Is there a gap in a four-state chain with the moves 02 ↔ 20, 03 ↔ 12 and 23 ↔ 32?

Each site of an infinite chain has the states |0⟩, |1⟩, |2⟩, |3⟩, and H = Σhᵢ, where hᵢ acts on 2 consecutive sites as 2P₁ + P₂ + P₃ + 2P₄, with orthogonal projectors on
P₁: |02⟩ − |20⟩
P₂: |03⟩ − 3|12⟩
P₃: 2|23⟩ − 3|32⟩
P₄: the span of |13⟩, |31⟩, |33⟩
Bound Δ, the infimum of the positive spectrum over all finite defects and domain walls between zero-energy states.

All bounds are rounded outwards (lower ones down, upper ones up).

The moves conserve the counts N(1) − N(2) and N(1) + N(3). Up to period 3, the repeating patterns on which no term acts are 0, 1, 2, 01, 001 and 011.

On 3 sites, h₁+h₂ splits the strings on which it acts into connected classes. Those with the lowest nonzero levels are:
023 032 122 203 212: [[170,−60,0,−130,0], [−60,103,−39,0,0], [0,−39,117,0,0], [−130,0,0,143,−39], [0,0,0,−39,117]]/130, characteristic polynomial x(1300x⁴ − 6500x³ + 11080x² − 7770x + 1899), eigenvalues 0, 0.577, 0.929, 1.18, 2.32
030 102 120: [[1,0,−3], [0,10,−10], [−3,−10,19]]/10, characteristic polynomial x(10x² − 30x + 11), eigenvalues 0, (15 − √115)/10, (15 + √115)/10
031 121: [[21,−3], [−3,9]]/10, characteristic polynomial 5x² − 15x + 9, eigenvalues (15 − 3√5)/10, (15 + 3√5)/10
223 232 322: [[4,−6,0], [−6,13,−6], [0,−6,9]]/13, eigenvalues 0, 7/13, 19/13
230 302 320: [[4,0,−6], [0,13,−13], [−6,−13,22]]/13, characteristic polynomial x(13x² − 39x + 17), eigenvalues 0, (39 − 7√13)/26, (39 + 7√13)/26
231 321: [[30,−6], [−6,9]]/13, characteristic polynomial 13x² − 39x + 18, eigenvalues (39 − 3√65)/26, (39 + 3√65)/26
233 323 332: [[30,−6,0], [−6,13,−6], [0,−6,35]]/13, characteristic polynomial 169x³ − 1014x² + 1823x − 870, eigenvalues 0.753, 2.41, 2.84
303 312: [[1,−3], [−3,29]]/10, characteristic polynomial 5x² − 15x + 1, eigenvalues (15 − √205)/10, (15 + √205)/10

Lower bounds. Let εₘ be the least nonzero level of m consecutive terms with open ends. Terms more than 1 apart commute, so their products are ≥ 0, and ‖h‖ ≤ 2. Squaring the block and adding its translates, as Knabe did, then gives Δ ≥ (mεₘ − 2)/(m − 1), which no length below makes positive. A semidefinite program also looks for a γ for which H² − γH splits into positive m-term pieces and positive distant products, so Δ ≥ γ.
m | largest matrix | εₘ ≥ | in the class of | unknowns in the program | γ | seconds
2 | 5 | 0.0682 | 303 | 6 | fails (≈ −0.50) | 0.02
3 | 9 | 0.0418 | 2303 | 61 | fails (≈ −0.076) | 0.08
4 | 23 | 0.0306 | 22303 | 477 | fails (≈ −0.039) | 0.4
5 | 53 | 0.0253 | 222303 | – | not run | 0.3

Upper bounds. H maps a finite defect in such patterns only to other shapes and positions of it, and any positive level among these is at least Δ (z is the Bloch phase per step, tried at ±1). A search of hundreds of defects for low levels gave these examples:
- …000 3 111… and …000 12 111… form a closed class, which stays in place. On it 10H = [[21,−3], [−3,9]]. Here the lowest level is (15 − 3√5)/10 ≤ 0.8292.
- …222 3 222… only hops, in steps of 1. On it 13H = 13 − 6z − 6z⁻¹. At z = 1 this is 1/13.
- …000 2 000… only hops, in steps of 1. On it H = 2 − z − z⁻¹. Its rank is 0 at z = 1 but 1 at z = −1. So a band rises continuously from zero, as about 1.0 times the squared change in wave number.

Hence Δ = 0, and no block of any length could give a positive bound.